Four electrons on a ring with a barrier

Four electrons (ħ = m = 1) move in the continuum on a ring of circumference 12, with −6 ≤ x ≤ 6, in the potential v(x) = χ[−0.25, 0.25], where χ is 1 on its interval and 0 elsewhere. They have the softened Coulomb repulsion w(r) = 0.5/√(r² + 1) along the chord r = (12/π)|sin(πΔx/12)|. E is the lowest singlet without flux. What does a flux Φ of half a quantum do?

Bounds, including those on w and one-electron levels, are rounded outwards (lower ones down, upper ones up). Gaps come from the printed numbers.

The lowest one-electron levels are:
Φ | orbital | free wavenumber | energy to first order in v | certified at least
0 | 1 | 0 | 0 + 0.042 | 0.020
0 | 2, 3 | ±(1/6)π | 0.137 + 0.042 ± 0.041 | 0.137, 0.205
0 | 4, 5 | ±(1/3)π | 0.548 + 0.042 ± 0.040 | 0.550, 0.628
½ | 1, 2 | ±(1/12)π | 0.034 + 0.042 ± 0.042 | 0.034, 0.086
½ | 3, 4 | ±(1/4)π | 0.308 + 0.042 ± 0.041 | 0.309, 0.384
Dropping w gives E ≥ 2 × 0.020 + 2 × 0.137 = 0.314, and w ≥ w(12/π) ≥ 0.126 for each of six pairs raises that to 1.070.

A preliminary trial state gives E ≤ 1.52. Bazley's inequality w ≥ P[P(w + c)⁻¹P]⁻¹P − c holds for any projection P and shift c > 0. If P keeps the orbital products with energy under the cutoff 1.52 + 6c, all others stay at or above 1.52, and a finite matrix gives the bound. Projected singly, the pairs in the orbitals (1,1,2,2), even or odd under exchange, would trade means for harmonic means:
pair | number | ⟨w⟩ | 1/⟨1/(w + 0.05)⟩ − 0.05
(1,1) even | 1 | 0.239 | 0.202
(1,2) odd | 3 | 0.226 − 0.072 ≈ 0.154 | 0.148
(1,2) even | 1 | 0.226 + 0.072 ≈ 0.298 | 0.260
(2,2) even | 1 | 0.241 | 0.196
First order is about 0.314 + 0.239 + 3 × 0.154 + 0.298 + 0.241 ≈ 1.554. The cutoff 1.82 keeps 59 singlets and gives 1.507. The best trial state's main configurations in the first eight orbitals have these uncertified weights.
orbitals | energy | in that matrix's lowest state | in the best trial state
(1,1,2,2) | 2 × 0.020 + 2 × 0.137 = 0.314 | 0.9288 | 0.9186
(1,2,2,3) | 0.020 + 2 × 0.137 + 0.205 = 0.499 | 0.0221 | 0.0219
(1,1,3,3) | 2 × 0.020 + 2 × 0.205 = 0.450 | 0.0150 | 0.0200
(1,2,3,4) | 0.020 + 0.137 + 0.205 + 0.550 = 0.912 | 0.0115 | 0.0143
(2,2,3,3) | 2 × 0.137 + 2 × 0.205 = 0.684 | 0.0126 | 0.0125
(1,1,2,4) | 2 × 0.020 + 0.137 + 0.550 = 0.727 | 0.0041 | 0.0045
(1,1,4,4) | 2 × 0.020 + 2 × 0.550 = 1.140 | 0.0014 | 0.0015
all others | – | 0.0045 | 0.0067

Rayleigh–Ritz gives upper bounds, and gaps are relative to w's effect, 1.20.
c | cutoff | states | lower | upper | gap | time
0.05 | 1.82 | 59 | 1.507 | 1.520 | 1.1% | 60 ms
0.2 | 2.72 | 145 | 1.5145 | 1.5176 | 0.26% | 90 ms
0.5 | 4.52 | 412 | 1.51658 | 1.51715 | 0.048% | 0.19 s
1 | 7.52 | 1172 | 1.517001 | 1.517071 | 0.0058% | 1.0 s
So 1.517001 ≤ E ≤ 1.517071. The trial state has ⟨Σw⟩ ≈ 1.17 and largest natural occupations 1.949, 1.935, 0.088, 0.023.

The same method encloses the other states.
state | bound without w | main orbitals and weight | lower | upper | minus E
lowest triplet at Φ = 0 | 0.382 | (1,1,2,3), 96% | 1.543297 | 1.543371 | [0.026226, 0.026370]
lowest quintet at Φ = 0 | 0.912 | (1,2,3,4), over 99% | 1.963369 | 1.963389 | [0.446298, 0.446388]
lowest singlet at Φ = ½ | 0.240 | (1,1,2,2), 95% | 1.430328 | 1.430399 | [−0.086743, −0.086602]
lowest triplet at Φ = ½ | 0.463 | (1,1,2,3), 95% | 1.626999 | 1.627064 | [0.109928, 0.110063]
lowest quintet at Φ = ½ | 0.813 | (1,2,3,4), over 99% | 1.867085 | 1.867111 | [0.350014, 0.350110]
The flux lowers the ground state by between 0.086602 and 0.086743. The ground state is a singlet at both fluxes.

Other repulsions give:
w | ground state at Φ = 0 | at Φ = ½ | shift
0.05/√(r² + 1) | singlet [0.43954, 0.43956] | singlet [0.36264, 0.36268] | [−0.07692, −0.07686]
0.125/√(r² + 1) | singlet [0.62306, 0.62311] | singlet [0.54387, 0.54392] | [−0.07924, −0.07914]
0.25/√(r² + 1) | singlet [0.92500, 0.92512] | singlet [0.84267, 0.84279] | [−0.08245, −0.08221]
0.75/√(r² + 1) | singlet [2.09563, 2.09612] | singlet [2.00653, 2.00698] | [−0.08959, −0.08865]